The anatomy of a DQG certificate for difluorodiazirine (CF₂N₂), (10e, 9o)

The model geometry is C2v, with these bond lengths in Å: each C–F 1.33; each C–N 1.41; N1–N2 1.24. Angle: F1–C–N1 121°. Dihedral: F1–C–N1–N2 about 107°. H is the Coulomb Hamiltonian of 10 electrons in the 9 natural orbitals of a ¹A₁ CASSCF/cc-pVDZ solution, with 14 inner orbitals (7 a₁, 1 a₂, 2 b₁, 4 b₂) kept full. This finite model is defined by its integrals in double precision, and its lower bounds say nothing about the continuum.

Orbitals (C2v labels; main atomic weights):
1 (b₁): mixed; N 2s 68%, N 2p 29%
2 (a₁): σ(C–N, N–N); N 2p 74%, C 2p 14%
3 (a₁): σ(N1–N2); N 2p 85%
4 (b₁): σ(C–N); N 2p 53%, C 2p 43%
5 (b₂): mixed; N 2p 94%
6 (a₂): mixed; N 2p 99%
7 (b₁): σ*(C–N, N–N); N 2p 56%, C 2p 38%
8 (a₁): σ*(C–N); C 2s 36%, N 2p 28%, C 2p 19%
9 (b₁): σ*(N1–N2); N 2p 58%, N 2s 30%

The determinant Φ with occupations |222220000⟩ lies at −345.5647 hartree. E is H's lowest singlet eigenvalue, in millihartree (mEh) from there, and −E will be called the correlation energy. Which spin and symmetry blocks of the D, Q and G conditions carry the lower bound, and which squares hold its slack?

Energy bounds are rounded outwards (lower ones down, upper ones up). The gaps and percentages that follow come from the printed numbers, except the channels' shares in Φ and Ψ, which are rounded to add up to 100%.

⟨H⟩ is linear in the one- and two-electron density matrices (the moments), so its minimum under conditions that every state obeys is a lower bound, here certified in interval arithmetic. The minimizing moments are called the optimum. With annihilators a, occupations n = a†a and their total N, ⟨B†B⟩ ≥ 0 for any linear combination B of monomials aa (D), a†a† (Q) or a†a (G). For aaa (T1) or a†aa (T2), the three-electron terms cancel in ⟨B†B + BB†⟩ ≥ 0. T2′ is ⟨B†B + CC†⟩ ≥ 0, where C is of type a†aa and B adds single annihilators to it. The moments are spin-invariant, and obey the sum rules ⟨X(N − 10)⟩ = ⟨XS_z⟩ = 0 for X = 1 or a†a. So the 10 electrons form 15 singlet and 30 triplet pairs, and the 8 holes 10 and 18. The singlet operators are P(p,q) = (a_p↑a_q↓ + a_q↑a_p↓)/√2, P(p,p) = a_p↑a_p↓ and C(p,q) = (a†_p↑a_q↑ + a†_p↓a_q↓)/√2, and the triplets are represented by R(p,q) = a_p↑a_q↑ and M(p,q) = a†_p↑a_q↓. Each condition thus splits into a singlet and a triplet channel, which are matrices with a row for each operator.

Full CI (1,402 ¹A₁ functions) gives a state Ψ with the leading weights |222220000⟩ 0.917, |222202000⟩ 0.023, |222020200⟩ 0.0081, |221211100⟩ 0.0065, |221120110⟩ 0.0053, |212211001⟩ 0.0046 and occupations 1.992, 1.979, 1.969, 1.959, 1.930, 0.076, 0.045, 0.026, 0.025. Ψ proves E ≤ −158.417 and is numerically exact, so a lower bound's gap to that is its own slack. DQG gives E ≥ −176.75 in 0.4 s, a gap of 18.333 mEh, or 12% of the correlation energy.

The multipliers found write H − L = Σ w B†B, with L the bound and w ≥ 0 in mEh, up to the sum rules and the spin average. So in Φ the squares add up to −L = 176.75 mEh. These are the largest, with the leading terms of each normalized B (all such details are uncertified).
block | terms of B that annihilate Φ | its other terms | w | ⟨B†B⟩ in Φ | product
G singlet B₁ | 0.49 C(2,9) − 0.38 C(5,6) − 0.36 C(3,9) + … | −0.17 C(6,5) + 0.09 C(7,3) + 0.08 C(9,2) − 0.06 C(9,3) + 0.06 C(8,4) + … | 1749 | 0.048 | 84.0
G singlet A₁ | 0.51 C(2,8) + 0.50 C(4,7) + 0.34 C(3,8) + … | −0.20 C(4,4) + 0.11 C(7,4) + 0.09 C(5,5) + 0.08 C(1,1) + 0.08 C(3,3) + … | 1329 | 0.021 | 27.9
G triplet B₁ | 0.51 M(2,9) + 0.39 M(3,7) + 0.31 M(4,8) + … | 0.09 M(6,5) − 0.05 M(7,3) − 0.05 M(8,4) − 0.05 M(9,2) + 0.04 M(9,3) + … | 639 | 0.017 | 10.9
Q singlet A₁ | 0.96 P†(1,1) + … | 0.09 P†(6,6) + 0.05 P†(7,7) + 0.03 P†(9,9) + 0.03 P†(8,8) − 0.02 P†(7,9) | 661 | 0.013 | 8.59
That is 74% of the sum.

In Ψ they add up to the gap, and the bound would be exact if every B annihilated Ψ. These are the largest there.
block | terms of B that annihilate Φ | its other terms | w | ⟨B†B⟩ in Ψ | product
G singlet B₁ | 0.49 C(2,9) − 0.38 C(5,6) − 0.36 C(3,9) + … | −0.17 C(6,5) + 0.09 C(7,3) + 0.08 C(9,2) − 0.06 C(9,3) + 0.06 C(8,4) + … | 1749 | 0.00079 | 1.38
G singlet A₁ | 0.51 C(2,8) + 0.50 C(4,7) + 0.34 C(3,8) + … | −0.20 C(4,4) + 0.11 C(7,4) + 0.09 C(5,5) + 0.08 C(1,1) + 0.08 C(3,3) + … | 1329 | 0.00081 | 1.08
G singlet A₁ | 0.51 C(7,9) − 0.50 C(2,3) − 0.29 C(1,9) + … | −0.23 C(3,3) + 0.16 C(2,2) + 0.10 C(5,5) − 0.03 C(4,4) + … | 214 | 0.0043 | 0.920
G singlet B₁ | 0.62 C(8,9) − 0.38 C(9,8) − 0.37 C(1,3) + … | none above 0.01 | 196 | 0.0046 | 0.902
That is 23% of the sum.

Each channel's share of those two sums, over all its squares before rounding, and the bound without it:
channel | rows | in Φ | in Ψ | E ≥ without it | factor on the gap
D singlet | 45 | 5% | 5% | −182.3 | ×1.30
D triplet | 36 | < 1% | 1% | −176.81 | ×1.00
Q singlet | 45 | 8% | 10% | −189.0 | ×1.67
Q triplet | 36 | < 1% | 6% | −180.3 | ×1.19
G singlet | 81 | 73% | 60% | −1009 | ×46.4
G triplet | 81 | 14% | 18% | −195.2 | ×2.01

Without the G singlet, the optimum violates G, for example on orbitals 2 [σ(C–N, N–N)], 5, 6 [mixed] and 9 [σ*(N1–N2)]. Take B₁ = a†₆↑a₅↑, B₂ = a†₂↑a₉↑ and B₃ = a†₅↓a₆↓.
rounded mean of | Ψ | optimum
B₁†B₁ = n₅↑(1−n₆↑) = n₅↑ − n₅↑n₆↑ | 0.961 | 0.746
B₂†B₂ = (1−n₂↑)n₉↑ = n₉↑ − n₂↑n₉↑ | 0.006 | 0.147
B₃†B₃ = (1−n₅↓)n₆↓ = n₆↓ − n₅↓n₆↓ | 0.034 | 0.138
B₁†B₂ = a†₅↑a₆↑a†₂↑a₉↑ = −a†₂↑a†₅↑a₉↑a₆↑ | 0.026 | 0.255
B₁†B₃ = a†₅↑a₆↑a†₅↓a₆↓ = a†₅↑a†₅↓a₆↓a₆↑ | −0.154 | −0.322
B₂†B₃ = a†₉↑a₂↑a†₅↓a₆↓ = −a†₅↓a†₉↑a₆↓a₂↑ | −0.008 | 0.011
For B = B₁ − B₂ + B₃, the last column gives ⟨B†B⟩ = 0.746 + 0.147 + 0.138 − 2×0.255 − 2×0.322 − 2×0.011 = −0.145, against 0.657 in Ψ.

Without the G triplet, the optimum violates G, for example on orbital 1 [mixed]. For B = a†₁↑a₁↓, B†B = (1−n₁↑)n₁↓ = n₁↓ − n₁↑n₁↓ has the mean 0.001 in Ψ, but −0.006 in that optimum.

Without the Q singlet, the optimum violates Q, for example on orbitals 1, 5, 6 [mixed]. Take B₁ = a†₆↑a†₆↓, B₂ = a†₅↑a†₅↓ and B₃ = a†₁↑a†₁↓.
rounded mean of | Ψ | optimum
B₁†B₁ = (1−n₆↑)(1−n₆↓) = 1 − n₆↑ − n₆↓ + n₆↑n₆↓ | 0.952 | 0.940
B₂†B₂ = (1−n₅↑)(1−n₅↓) = 1 − n₅↑ − n₅↓ + n₅↑n₅↓ | 0.025 | 0.026
B₃†B₃ = (1−n₁↑)(1−n₁↓) = 1 − n₁↑ − n₁↓ + n₁↑n₁↓ | 0.003 | 0.008
B₁†B₂ = a₆↓a₆↑a†₅↑a†₅↓ = a†₅↑a†₅↓a₆↓a₆↑ | −0.154 | −0.174
B₁†B₃ = a₆↓a₆↑a†₁↑a†₁↓ = a†₁↑a†₁↓a₆↓a₆↑ | −0.051 | −0.090
B₂†B₃ = a₅↓a₅↑a†₁↑a†₁↓ = a†₁↑a†₁↓a₅↓a₅↑ | 0.009 | −0.015
For B = B₁ + 3B₂ + 3B₃, the last column gives ⟨B†B⟩ = 0.940 + 9×0.026 + 9×0.008 − 6×0.174 − 6×0.090 − 18×0.015 = −0.608, against 0.136 in Ψ.

Without the D singlet, the optimum violates D, for example on orbitals 5, 6 [mixed] and 9 [σ*(N1–N2)]. Take B₁ = a₅↓a₅↑, B₂ = a₆↓a₆↑ and B₃ = a₉↓a₉↑.
rounded mean of | Ψ | optimum
B₁†B₁ = n₅↑n₅↓ | 0.955 | 0.954
B₂†B₂ = n₆↑n₆↓ | 0.028 | 0.031
B₃†B₃ = n₉↑n₉↓ | 0.004 | 0.005
B₁†B₂ = a†₅↑a†₅↓a₆↓a₆↑ | −0.154 | −0.166
B₁†B₃ = a†₅↑a†₅↓a₉↓a₉↑ | −0.012 | −0.046
B₂†B₃ = a†₆↑a†₆↓a₉↓a₉↑ | 0.003 | −0.006
For B = B₁ + 4B₂ + 4B₃, the last column gives ⟨B†B⟩ = 0.954 + 16×0.031 + 16×0.005 − 8×0.166 − 8×0.046 − 32×0.006 = −0.358, against 0.235 in Ψ.

Without the Q triplet, the optimum violates Q, for example on orbitals 5, 6 [mixed]. For B = a†₅↑a†₆↑, B†B = (1−n₅↑)(1−n₆↑) = 1 − n₅↑ − n₆↑ + n₅↑n₆↑ has the mean 0.001 in Ψ, but −0.004 in that optimum.

Dropping a single symmetry block of G gives these lower bounds, and factors on the gap.
symmetry | rows | singlet | triplet
A₁ | 27 | −277.1 (×6.47) | −184.6 (×1.43)
A₂ | 14 | −180.5 (×1.20) | −176.83 (×1.00)
B₁ | 26 | −828 (×36.5) | −187.6 (×1.59)
B₂ | 14 | −180.8 (×1.22) | −176.75 (×1.00)

Adding three-index channels to DQG, one at a time:
added | rows | E ≥ | gap closed | seconds
T1 doublet | 240 | −167.33 | 51% | 1.2
T1 quartet | 84 | −174.15 | 14% | 0.7
T2′ doublet | 738 | −159.343 | 95% | 6.3
T2′ quartet | 324 | −166.52 | 56% | 1.5
all four | 1386 | −159.343 | 95% | 8.9